Replacing the long-range repulsion in a C₁₂H₁₂ hydrocarbon with one hexagon by a short-range lower bound

The molecule is C₁₂H₁₂, with the SMILES C=CC(C=C)=C1C=CC=CC1=C. Its 12 carbons, numbered in that order, have one π orbital each, and the 12 bonds are 1–2–3–4–5, 6–7–…–12, 3–6 and 6–11. The Hamiltonian is H = −Σ tᵢⱼhᵢⱼ + U Σ nᵢ↑nᵢ↓ + Σ Vᵢⱼ(nᵢ − 1)(nⱼ − 1), where hᵢⱼ = Σσ (c†ᵢσ cⱼσ + h.c.) hops along a bond. The hopping tᵢⱼ is 2.2 eV on 2–3, 3–4, 6–7, 6–11, 8–9 and 10–11, and 2.6 eV on the other bonds, with U = 11.26 eV. The geometry is idealized as flat, with bonds of 1.4 Å, regular rings, radial bonds from the rings and 120° angles in the chains; 1–2–3–6, 6–3–4–5 and 2–3–6–7 are trans. The last sum has each pair of atoms once. At r Å apart, Vᵢⱼ is Ohno's form U/√(1 + (Ur/14.4)²) rounded to 0.01 eV, which at the shortest distances gives 7.59 eV at 1.40 Å, 5.25 eV at 2.425 Å and 4.68 eV at 2.80 Å.

E₀ is the lowest energy of this finite Pariser–Parr–Pople model with 12 π electrons. How much of the repulsion can a short-range model keep, while staying below it as an operator?

Bounds are rounded outwards (lower ones down, upper ones up), and the uniform repulsion W is rounded down. Errors come from the printed numbers.

Up to one-body terms the repulsion is ½Σᵢⱼ Vᵢⱼnᵢnⱼ, with Vᵢᵢ = U. Some of its rows are:
atom 1: 11.26, 7.59, 5.25, 4.68, 5.25, 3.67, 2.87, 2.31, 2.20, 2.51, 3.28, 3.67
atom 2: 7.59, 11.26, 7.59, 5.25, 4.68, 5.25, 3.67, 2.87, 2.77, 3.28, 4.68, 5.25
atom 3: 5.25, 7.59, 11.26, 7.59, 5.25, 7.59, 5.25, 3.67, 3.28, 3.67, 5.25, 4.68
atom 4: 4.68, 5.25, 7.59, 11.26, 7.59, 5.25, 4.68, 3.28, 2.77, 2.87, 3.67, 3.28
atom 5: 5.25, 4.68, 5.25, 7.59, 11.26, 3.67, 3.28, 2.51, 2.20, 2.31, 2.87, 2.77
atom 6: 3.67, 5.25, 7.59, 5.25, 3.67, 11.26, 7.59, 5.25, 4.68, 5.25, 7.59, 5.25

Put xᵢ = nᵢ − 1, so that Σxᵢ = 0; all eigenvalues below are on such neutral vectors. If V − W is positive semidefinite on them, dropping ½x·(V − W)x can only lower the energy. This is Onsager's argument, and it leaves the repulsion W and a one-body potential. The simpler model's ground state, tried in the full H, also gives an upper bound. A uniform on-site W can be as large as V's least eigenvalue, 1.645 eV, whose charge pattern is (0.05, −0.17, 0.41, −0.20, 0.06, −0.54, 0.32, −0.23, 0.22, −0.25, 0.43, −0.11). With W = 1.64 eV, the dropped term's mean in H's numerical ground state is spread over V's eigenvectors as follows.

eigenvalue v | ⟨x²⟩ along it | ½(v − 1.64)⟨x²⟩
1.645 | 0.7394 | 0.002
2.117 | 0.6219 | 0.148
2.656 | 0.5974 | 0.303
2.914 | 0.5992 | 0.382
3.157 | 0.5971 | 0.453
4.705 | 0.4941 | 0.757
5.729 | 0.2711 | 0.554
8.103 | 0.0861 | 0.278
9.496 | 0.2046 | 0.804
12.084 | 0.1117 | 0.583
19.990 | 0.0596 | 0.547

A small semidefinite program then chooses, for each of three ranges, a W that is positive semidefinite on neutral vectors and makes that mean nearly least, and V − W ⪰ 0 is checked exactly after rounding. The longest-ranged W is not shown. The table has each entry where some W isn't 0.

atom or pair | V | W on-site | W up to one bond
1 | 11.26 | 4.42 | 5.48
2 | 11.26 | 1.34 | 3.50
3 | 11.26 | 1.70 | 4.42
4 | 11.26 | 1.90 | 5.49
5 | 11.26 | 3.46 | 5.52
6 | 11.26 | 1.30 | 3.95
7 | 11.26 | 1.64 | 3.14
8 | 11.26 | 2.46 | 4.89
9 | 11.26 | 1.14 | 5.41
10 | 11.26 | 3.16 | 3.14
11 | 11.26 | 0.30 | 3.36
12 | 11.26 | 5.42 | 5.58
1–2 | 7.59 | 0 | 1.65
2–3 | 7.59 | 0 | 1.41
3–4 | 7.59 | 0 | 1.61
3–6 | 7.59 | 0 | 1.35
4–5 | 7.59 | 0 | 2.59
6–7 | 7.59 | 0 | 0.84
6–11 | 7.59 | 0 | 1.06
7–8 | 7.59 | 0 | 0.93
8–9 | 7.59 | 0 | 2.04
9–10 | 7.59 | 0 | 1.22
10–11 | 7.59 | 0 | 0.61
11–12 | 7.59 | 0 | 1.31

Each interacting model's energy is certified by Barta's inequality in Lieb's cone of spin-reflection-positive states, in about 11 s. The best determinant found, which breaks spin symmetry with |n↑ − n↓| up to 0.51, gives −24.697 eV, which is 1.833 eV above the last row's upper bound. Errors are measured from that bound, as shares of this correlation energy.

W | largest eigenvalue of V − W | dropped term's mean in H's state | Σ⟨nᵢ↑nᵢ↓⟩ in the simpler model | E₀ ≥ | E₀ ≤ | lower bound's error
none (Hartree) | 19.99 | 8.405 | 3.00 | −36.856 | −24.305 | 563%
uniform on-site | 18.35 | 4.811 | 2.66 | −32.213 | −25.403 | 310%
on-site | 17.67 | 3.465 | 2.48 | −30.597 | −25.748 | 222%
up to one bond | 12.88 | 1.780 | 2.38 | −28.500 | −26.296 | 107%
up to two bonds | 9.14 | 0.949 | 2.29 | −27.556 | −26.439 | 56%
all of V | 0.00 | 0.000 | 2.19 | −26.531 | −26.530 | –

Cutting V off in the fluctuations x, while keeping the one-body potential, isn't safe. Taking U alone or U and the bonds' Vᵢⱼ as W leaves least eigenvalues of −9.62 and −11.68 eV in V − W, and gives energies of about −15.312 and −35.578 eV, the first of which is above E₀.